A donor with 7 nuclei, in a field

An electron spin 1/2 has H = 70 Sᶻ + Σ A S·I (model values, MHz) with 1 × ⁷⁵As (I = 3/2, A = 20) and 6 × ²⁹Si (I = 1/2, A = 1). Bound the lowest energy E at M = Sᶻ + Σ Iᶻ = −3, 0 and 3.

Bounds are rounded outwards (lower ones down, upper ones up), and the pieces' minima and the coefficients in Hψ/ψ are rounded down. Gains and percentages come from the printed bounds.

A star of bonds has no sign problem, so by Perron–Frobenius each group's total spin K is maximal in the lowest state, K = (3/2, 3). Give each a piece A S·K + βSᶻ − μm, with m = Sᶻ + Kᶻ. These sum to H − μM if Σβ = 70 + μ, and then E ≥ μM + the sum of their minima. Their lower Breit–Rabi levels are −A/4 − μm − ½√(A²(K+½)² + 2Aβm + β²), or AK/2 ± β/2 − μm in the stretched states m = ±(K+½). With μ = 0, β = (66, 4) gives E ≥ −51.358 − 3.724 = −55.082 at every M.

Barta's bound is E ≥ min Hψ/ψ for any ψ > 0, with the off-diagonal elements made negative. View a group as 2K qubits with n up, and take ψ = Π zⁿ. To the diagonal energy, flip-flops add −Σ|A|z(2K − n)/2 with the electron up, and −Σ|A|n/(2z) with it down.

M = −3. The basis state Sᶻ = −1/2, Kᶻ = (1/2, −3) gives E ≤ −(70 + 20×1/2 − 1×3)/2 = −38.5. With μ = −9.8 the minima are:
  A = 20, β = 66.8, at m = 0: −5 − ½√(40² + 66.8²) ≥ −43.931
  A = 1, β = −6.6, at m = −7/2 (stretched): 1.5 + 3.3 − 34.3 ≥ −29.500
So E ≥ −43.931 − 29.500 + 29.4 = −44.031. With z = (2.2, 0.036), Hψ/ψ is at least:
  electron up, Σn = 1: −47.608 + 32n₁ + 0.518n₂, least at (0, 1): −47.09
  electron down, Σn = 2: −18.5 − 14.546n₁ − 14.389n₂, least at (2, 0): −47.592
So E ≥ −47.592 by Barta. Diagonalizing 5 states certifies [−44.0264, −44.0263], with ⟨Kᶻ⟩ ≈ (0.43, −3.00).

M = 0. The basis state Sᶻ = −1/2, Kᶻ = (3/2, −1) gives E ≤ −(70 + 20×3/2 − 1×1)/2 = −49.5. With μ = −0.52 the minima are:
  A = 20, β = 60.48, at m = 1: −5 + 0.52 − ½√(40² + 2419.2 + 60.48²) ≥ −48.290
  A = 1, β = 9, at m = −3/2: −0.25 − 0.78 − ½√(3.5² − 27 + 9²) ≥ −5.100
So E ≥ −48.290 − 5.100 = −53.39. With z = (2.6, 2.6), Hψ/ψ is at least:
  electron up, Σn = 4: −67.3 + 36n₁ + 1.8n₂, least at (0, 4): −60.1
  electron down, Σn = 5: −18.5 − 13.847n₁ − 0.693n₂, least at (3, 2): −61.427
So E ≥ −61.427 by Barta. Diagonalizing 8 states certifies [−52.7886, −52.7885], with ⟨Kᶻ⟩ ≈ (1.46, −1.00).

M = 3. The basis state Sᶻ = −1/2, Kᶻ = (3/2, 2) gives E ≤ −(70 + 20×3/2 + 1×2)/2 = −51. With μ = −0.4 the minima are:
  A = 20, β = 63, at m = 1: −5 + 0.4 − ½√(40² + 2520 + 63²) ≥ −49.570
  A = 1, β = 6.6, at m = 1/2: −0.25 + 0.2 − ½√(3.5² + 6.6 + 6.6²) ≥ −4.000
So E ≥ −49.570 − 4.000 − 1.2 = −54.77. With z = (4.46, 108), Hψ/ψ is at least:
  electron up, Σn = 7: −439.3 + 54.6n₁ + 54.5n₂, least at (1, 6): −57.7
  electron down, Σn = 8: −18.5 − 12.243n₁ − 0.505n₂, least at (3, 5): −57.754
So E ≥ −57.754 by Barta. Diagonalizing 5 states certifies [−54.1820, −54.1819], with ⟨Kᶻ⟩ ≈ (1.47, 2.00).

Each bound's distance from the upper end of E's enclosure, relative to that end's gain below the basis state. The last two bounds optimize a log ψ that is quadratic in the n's:
M | gain | pieces | Barta | quadratic, lower | quadratic, upper
−3 | 5.5263 | 0.085% | 65% | −44.0264 (<0.01%) | −44.0263 (<0.01%)
0 | 3.2885 | 18% | 263% | −52.99 (6.1%) | −52.7885 (<0.01%)
3 | 3.1819 | 18% | 112% | −54.1820 (<0.01%) | −54.1819 (<0.01%)